Ground-state bootstrap of a chain of double wells

On the whole of ℝ³, with ħ = 1, H = ½(p_x² + p_y² + p_z²) + V and
  V = −0.5(x² + y² + z²) + 0.25(x⁴ + y⁴ + z⁴) + 0.25(x − y)² + y²z².
Bound the ground energy E₀ on both sides.

Bounds, including derived ones, are rounded outwards (lower ones down, upper ones up). Widths and growth factors come from the printed numbers, and keep two significant digits.

Expanded, V = 0.25x⁴ + 0.25y⁴ + y²z² + 0.25z⁴ − 0.25x² − 0.5xy − 0.25y² − 0.5z². The ground state is invariant under z → −z and (x, y) → (−x, −y). The partial derivatives of V are
  V_x = x³ − 0.5x − 0.5y
  V_y = y³ + 2yz² − 0.5x − 0.5y
  V_z = 2y²z + z³ − z
Stationarity, ⟨[H, O]⟩ = 0, gives
  O = xp_x: ⟨p_x²⟩ = ⟨x⁴⟩ − 0.5⟨x²⟩ − 0.5⟨xy⟩
  O = yp_y: ⟨p_y²⟩ = ⟨y⁴⟩ + 2⟨y²z²⟩ − 0.5⟨xy⟩ − 0.5⟨y²⟩
  O = zp_z: ⟨p_z²⟩ = 2⟨y²z²⟩ + ⟨z⁴⟩ − ⟨z²⟩
  O = xp_y − yp_x: −⟨x³y⟩ + ⟨xy³⟩ + 2⟨xyz²⟩ − 0.5⟨x²⟩ + 0.5⟨y²⟩ = 0
So E₀ = ⟨ε⟩, with ε = 0.75x⁴ + 0.75y⁴ + 3y²z² + 0.75z⁴ − 0.5x² − xy − 0.5y² − z².

Every state has ⟨O†O⟩ ≥ 0, and the ground state also has ⟨O†[H, O]⟩ ≥ 0, as O cannot lower its energy. For O = ∂_x + W, with a polynomial W, these are ⟨P⟩ ≥ 0 and ⟨N⟩ ≥ 0, where
  P = xV_x + W² − W_x, N = ½V_xx − 2WV_x + 0.5|∇W|², and likewise in the other variables.

From below:
  O = ∂_x + 0.6x − 0.3y: P₁ = x⁴ − 0.14x² − 0.86xy + 0.09y² − 0.6
  O = ∂_y − 0.3x + 0.9y: P₂ = y⁴ + 2y²z² + 0.09x² − 1.04xy + 0.31y² − 0.9
  O = ∂_z + 0.7z: P₃ = 2y²z² + z⁴ − 0.51z² − 0.7
  ε − 0.5P₁ − 0.5P₂ − 0.5P₃ = 0.25x⁴ + 0.25y⁴ + y²z² + 0.25z⁴ − 0.475x² − 0.05xy − 0.7y² − 0.745z² + 1.1
This equals 0.3 + Σ vᵀGv, where the positive pivots of G's Gaussian elimination show that it is a sum of squares:
  v = (z², y², xy, x², 1), G = [0.25, 0.24, 0.016, −0.0014, −0.3725; 0.24, 0.25, 0, −0.012, −0.35; 0.016, 0, 0.024, 0, −0.025; −0.0014, −0.012, 0, 0.25, −0.2375; −0.3725, −0.35, −0.025, −0.2375, 0.8], pivots ≈ 0.25, 0.020, 0.011, 0.24, 0.014
  v = (yz, xz), G = [0.52, −0.016; −0.016, 0.0028], pivots ≈ 0.52, 0.0023
Hence E₀ ≥ 0.3.

From above:
  O = ∂_x + 1.8x − 0.1y: N₄ = −3.6x⁴ + 0.2x³y + 3.3x² + 1.7xy − 0.1y² + 1.375
  O = ∂_y − 0.1x + 2y: N₅ = 0.2xy³ + 0.4xyz² − 4y⁴ − 8y²z² − 0.1x² + 1.9xy + 3.5y² + z² + 1.755
  O = ∂_z + 1.9z: N₆ = −7.6y²z² − 3.8z⁴ + y² + 5.3z² + 1.305
  −ε − 0.25N₄ − 0.23N₅ − 0.23N₆ = 0.15x⁴ − 0.05x³y − 0.046xy³ − 0.092xyz² + 0.17y⁴ + 0.588y²z² + 0.124z⁴ − 0.302x² + 0.138xy − 0.51y² − 0.449z² − 1.04755
This equals −1.63 + Σ vᵀGv:
  v = (z², y², xy, x², 1), G = [0.124, 0.143, −0.0239, −0.001565, −0.2245; 0.143, 0.17, −0.023, −0.0073, −0.255; −0.0239, −0.023, 0.0146, −0.025, 0.069; −0.001565, −0.0073, −0.025, 0.15, −0.151; −0.2245, −0.255, 0.069, −0.151, 0.58245], pivots ≈ 0.12, 0.0051, 0.0059, 0.074, 0.017
  v = (yz, xz), G = [0.302, −0.0221; −0.0221, 0.00313], pivots ≈ 0.30, 0.0015
Hence E₀ ≤ 1.63.

Give weight 1 to x, y and z and weight 2 to each momentum. Both conditions, for all O up to a total weight, and stationarity, for products of two such O, form a semidefinite program in the moments. Its least and greatest ⟨H⟩ bound E₀, and its duals are checked exactly. The width between the bounds is relative to the zero-point energy, E₀ − min V ≈ 1.45.

constraints | free moments | lower | upper | width | seconds
⟨V⟩ with position moments only | 13 | −0.5001 | none | — | 0.02
weight 2, without ⟨O†[H, O]⟩ ≥ 0 | 12 | 0.33 | none | — | 0.03
weight 2 (13 operators) | 12 | 0.33 | 1.60 | 0.88 | 0.04
weight 3 (32 operators) | 32 | 0.941 | 1.07 | 0.089 | 0.1
weight 4 (71 operators) | 65 | 0.952163 | 0.9558 | 0.0025 | 0.9
weight 5 (140 operators) | 129 | 0.95224317 | 0.952255 | 8.2×10⁻⁶ | 7
weight 6 (259 operators) | 225 | 0.95224355 | 0.95224366 | 7.6×10⁻⁸ | 82

Trial states give E₀ ≤ 0.998 (Hartree product) and E₀ ≤ 0.95224357 (24 oscillator states a variable). The bootstrap's upper bound passes the first at weight 4.

With constraints left out at weight 4, each bound's distance from the opposite end of the best interval, [0.95224355, 0.95224357], grows by the factor in brackets:

restriction | lower | upper
momenta appear in no product | 0.933 (×240) | 1.56 (×170)
no product of two momenta | 0.95159 (×8.1) | 0.9563 (×1.1)
⟨O†[H, O]⟩ ≥ 0 only to weight 3, stationarity kept | 0.941 (×140) | 1.07 (×33)
⟨O†O⟩ only to weight 3 | 0.9431 (×110) | 1.009 (×16)
no O of weight 4 acts on y | 0.9486 (×45) | 1.015 (×18)

The same constraints bound other means. The further columns are uncertified.

mean of | certified at weight 4 | a loose optimum at weight 2, without ⟨O†[H, O]⟩ ≥ 0 | Hartree product state
x² | [0.5656, 0.5721] | 0.9923 | 0.54
y² | [0.4381, 0.4427] | 0.68 | 0.40
z² | [0.4934, 0.4991] | 0.76 | 0.49
xy | [0.1108, 0.1161] | 0.36 | 0 within 10⁻⁴
y²z² | [0.1795, 0.1825] | 0 within 10⁻⁴ | 0.19
x²z² | [0.2758, 0.2850] | 0.75 | 0.26
x⁴ | [0.8273, 0.8346] | 0.9847 | 0.76
p_x² | [0.4888, 0.4912] | 0.31 | 0.49

The loose optimum has ⟨x⁴⟩/⟨x²⟩² = 1.00, as if |x| took a single value, while the true ratio is in [2.527, 2.609]. The covariance of x and y is in [0.1108, 0.1161], so they are correlated. O = x + 0.52y − 0.06x³ − 0.02x²y − 0.02xy² has zero mean, ⟨O[H, O]⟩ ≤ 0.5284 and ⟨O²⟩ ≥ 0.674, so E₁ − E₀ ≤ 0.784 (diagonalization gives 0.769).